Bounds on ground-state correlations in the infinite-U Hubbard model on the triangular lattice at n = 4/5

Spin-½ electrons move on an infinite two-dimensional lattice, and the operators c are projected so that no site is doubly occupied. The bond vectors, in the lattice basis, are (1,0), (0,1), (1,1). Each site has six bonds.

  H = −Σ_bonds t T_ij,

with T_ij = Σ_σ (c†_iσ c_jσ + h.c.) and n_i = n_i↑ + n_i↓. Here t = 1. There are n = 4/5 electrons per site, and e is the ground-state energy per site. What can be proved about ⟨S(00)·S(01)⟩ and ⟨T(00,01)⟩, with S_i the spin at i, and about other local means, in any ground state averaged over the translations and point symmetries of H? Sites are named by position, so 10 is the site at (1,0).

Bounds and proved ranges are rounded outwards (lower ends down, upper ends up), and a tiny safety margin can shift even round values. Percentages and ratios come from the printed numbers.

Averaging also over spin rotations changes none of the means bounded here. The state's expectation values (moments) have the given density, and obey four more kinds of constraint. Minimizing and maximizing a mean over all symmetric moments that do so is a semidefinite program, whose dual certifies the range.

Positivity: ⟨O†O⟩ ≥ 0 for every O on one bond, and for all linear combinations of the following. Operators are taken from windows: those of radius 0 to 3, counted in bonds, around the sites 00 01 hold 2, 10, 24 and 44 sites. The largest supplies c_i. That of radius 1 supplies S_i; n_i; c†_i c_j; c_i c_j; ñ_i c_j; S_i c_j; S_i S_j; ñ_i c_l. Here a pair i, j is a bond; l is two bonds from i; ñ_i = n_i − 2/3. Adjoints and all spin components are included. Positivity is also imposed for all O on the sites 00 01 02 11 12. These involve 824 moments and give e ≥ −0.825.

Energy: a ground state lies below every trial state. Uncorrelated sites, filled at random, have energy 0. A Fermi sea with one fixed spin direction on each site (a net spin of 0.40 per site) gives e ≤ −0.504. Separate strips holding 5/6 of the bonds, in matrix-product states of bond dimension 120, give e ≤ −0.636. So the moments' energy is held below −0.636.

Stationarity: ⟨[H, O]⟩ = 0 for every number-conserving O. A search among O of low degree gave four independent equations with no new moments.

Stability: the state is a ground state of H − μN for some chemical potential μ, so ⟨O†[H − μN, O]⟩ ≥ 0. This is imposed for linear combinations of one-site operators from the window of radius 1. Since μ is unknown, they have to conserve N. For Hermitian O it is the sum rule ⟨[O, [H, O]]⟩ ≥ 0:
  O = n(00) gives 6⟨T(00,01)⟩ ≥ 0.

The table has the proved ranges as constraints are added, and then as some are weakened again.
constraints | ⟨S(00)·S(01)⟩ | ⟨T(00,01)⟩ | seconds
single bonds and energy | −0.521 to 0.174 | 0.211 to 0.401 | <0.1
positivity and energy | −0.168 to 0.129 | 0.211 to 0.275 | 15
+ stationarity | −0.167 to 0.129 | 0.211 to 0.275 | 16
+ stability | −0.167 to 0.129 | 0.211 to 0.275 | 14
all four, with the mean-field ceiling −0.504 | −0.170 to 0.169 | 0.167 to 0.275 | 15
no energy ceiling | −0.175 to 0.201 | −0.001 to 0.275 | 14
no energy ceiling and no stability | −0.175 to 0.201 | −0.296 to 0.275 | 15
For ⟨S(00)·S(01)⟩, stationarity narrows the range hardly at all. With no ceiling it is 1.3 times as wide. For ⟨T(00,01)⟩, stationarity leaves the range as it is. With no ceiling it is 4.3 times as wide, and there stability cuts 52% of the range.

With all constraints, the proved ranges are these, beside uncertified values.
mean | bonds apart | proved range | best trial state | mean field
⟨T(00,01)⟩ | 1 | 0.211 to 0.275 | 0.212 | 0.168
⟨T(01,10)⟩ | 2 | −0.297 to 0.134 | −0.047 | −0.206
⟨T(00,20)⟩ | 2 | −0.298 to 0.216 | −0.042 | 0.045
⟨S(00)·S(01)⟩ | 1 | −0.167 to 0.129 | −0.091 | 0.158
⟨S(00)·S(20)⟩ | 2 | −0.280 to 0.177 | −0.006 | 0.160
⟨S(01)·S(10)⟩ | 2 | −0.271 to 0.176 | 0.022 | 0.157
⟨n(00) n(01)⟩ | 1 | 0.600 to 0.678 | 0.627 | 0.633
⟨n(00) n(20)⟩ | 2 | 0.599 to 0.715 | 0.636 | 0.639
⟨n(01) n(10)⟩ | 2 | 0.600 to 0.706 | 0.635 | 0.629

The sign of the spin correlation is left open for ⟨S(00)·S(01)⟩, ⟨S(00)·S(20)⟩ and ⟨S(01)·S(10)⟩. The ranges exclude the mean-field value of ⟨T(00,01)⟩ and ⟨S(00)·S(01)⟩. The energy itself is known to 30% of the 0.636 gained over the uncorrelated sites: −0.825 ≤ e ≤ −0.636.